Five strictly correlated electrons in an exponential cloud with a dome-shaped core

In continuous three-dimensional space, five electrons have a density ρ that is the sum of a part ∝ (1 − r²/4) for r < 2, holding 3, and a part ∝ exp(−r), holding 2. Pairs at distance d repel with w = 1/d. V is the least mean repulsion of any plan, a joint distribution of the 5 positions with density ρ.

Bounds on V are rounded outwards (lower ones down, upper ones up), and percentages come from the printed numbers. Each ⟨1/r⟩_k is rounded up.

A simple plan puts electron k in the k-th concentric shell of unit charge, in a random direction. By Newton's theorem it sees the inner ones as central charges, so V ≤ Σ(k − 1)⟨1/r⟩_k ≤ 1·0.844 + 2·0.666 + 3·0.513 + 4·0.254 ≤ 4.74.

Upper bounds. The mean number N(r) within r is 1, 2, … at r = 1.02, 1.35, 1.67, 2.67. Cut ρ into 2000 thin shells of equal weight, deal them into 400 equally likely configurations, optimize each one's angles and rotate it at random. Placing electrons at N(r) = t, 1 + t, 2 + t, … for 0 < t < 1 gives V ≤ 3.71318, the zigzag t, 2 − t, 2 + t, 4 − t, 4 + t gives 3.66948, and annealing the deal gives 3.66459 (3 s).

Lower bounds. Suppose w ≥ g = u(r) + u(r′) + Σ_{l≤L} K_l(r, r′) P_l(cos θ) at all radii and mutual angles θ, where each kernel K_l is positive semidefinite. Summed over all pairs and self-pairs, its term is a sum of squared multipole moments, which average at least those of ρ (zero for l > 0). So V ≥ 4∫ρu + ½∬ρρK₀ − ½Σ∫ρK_l(r, r). A semidefinite program finds g in 18 radial splines, and interval arithmetic checks it everywhere, lowering it slightly where needed. Gaps to the best plan are relative to its repulsion:
L | unknowns | V ≥ | gap | time | g at r = r′ = 1.5
0 | 171 | 3.05399 | 17% | 4 s | 0.333
1 | 342 | 3.66037 | 0.12% | 6 s | 0.462 + 0.163 cos θ
2 | 513 | 3.66169 | 0.079% | 10 s | 0.475 + 0.181 cos θ + 0.019 P₂
3 | 684 | 3.66171 | 0.079% | 13 s | 0.474 + 0.181 cos θ + 0.019 P₂
4 | 855 | no gain | 0.079% | 14 s | 0.475 + 0.182 cos θ + 0.020 P₂
Terms of g under 0.0005 in size are left out.

So 3.66171 ≤ V ≤ 3.66459. What follows is uncertified.

The bound's derivative approximates the Kantorovich potential v = δV/δρ; a trap −v would balance the repulsion. The last three columns are averages over the best plan, for an electron at r and for the count within r:
r | N(r) | ρ | v − v(5.3) | r² × outward force | distance to nearest neighbour | count's variance
0.56 | 0.20 | 0.25 | 1.64 | 0.14 | 1.8 | 0.16
0.84 | 0.60 | 0.22 | 1.50 | 0.39 | 1.7 | 0.24
1 | 0.96 | 0.20 | 1.40 | 0.58 | 1.8 | 0.36
1.2 | 1.51 | 0.17 | 1.29 | 0.85 | 1.9 | 0.28
1.4 | 2.15 | 0.13 | 1.17 | 1.12 | 1.9 | 0.63
1.5 | 2.48 | 0.12 | 1.11 | 1.26 | 1.9 | 0.60
1.7 | 3.09 | 0.077 | 1.00 | 1.53 | 2.0 | 0.34
1.8 | 3.35 | 0.056 | 0.950 | 1.66 | 2.1 | 0.31
2.5 | 3.91 | 0.0065 | 0.639 | 2.41 | 2.5 | 0.11
3.6 | 4.39 | 0.0022 | 0.302 | 3.13 | 3.2 | 0.24
5.3 | 4.80 | 0.00040 | 0 | 3.63 | 4.9 | 0.16

How closely the rounded series for g follow w at r = r′ = 1.5 (rounded and not yet lowered, they can slightly exceed it):
θ | w | L = 1 | L = 2 | L = 3
15° | 2.554 | 0.619 | 0.667 | 0.666
30° | 1.288 | 0.603 | 0.644 | 0.643
45° | 0.871 | 0.577 | 0.608 | 0.607
60° | 0.667 | 0.544 | 0.563 | 0.562
75° | 0.548 | 0.504 | 0.514 | 0.513
90° | 0.471 | 0.462 | 0.466 | 0.465
105° | 0.420 | 0.420 | 0.421 | 0.420
120° | 0.385 | 0.381 | 0.382 | 0.381
150° | 0.345 | 0.321 | 0.330 | 0.329
180° | 0.333 | 0.299 | 0.313 | 0.312

Each program's dual is a relaxed pair distribution. In any plan 5 + 2⟨Σ_{i<j} P_l(cos θ)⟩ is a mean square, but these distributions need to keep it nonnegative only for l ≤ L:
l | L = 1 | L = 2 | L = 3 | plan
1 | 0.4 | 0.4 | 0.4 | 0.4
2 | −0.9 | 0.7 | 0.7 | 0.7
3 | 9 | 8 | 8 | 9
4 | 7 | 7 | 7 | 6
5 | 1.4 | 1.2 | 1.2 | 2.3
6 | 7 | 8 | 7 | 6

Some of the plan's configurations, as radii and angles from the outermost, with their repulsion before rounding:
3.4 at 0°, 1.7 at 116°, 1.6 at 112°, 1.6 at 112°, 0.44 at 7°: repulsion 3.74
4.3 at 0°, 1.7 at 124°, 1.5 at 109°, 1.5 at 107°, 0.65 at 17°: repulsion 3.66
3.2 at 0°, 2.2 at 135°, 1.8 at 116°, 0.93 at 81°, 0.78 at 72°: repulsion 3.74
5.0 at 0°, 1.8 at 153°, 1.3 at 94°, 1.2 at 90°, 0.89 at 51°: repulsion 3.61
4.7 at 0°, 1.9 at 156°, 1.4 at 100°, 1.0 at 73°, 0.98 at 67°: repulsion 3.64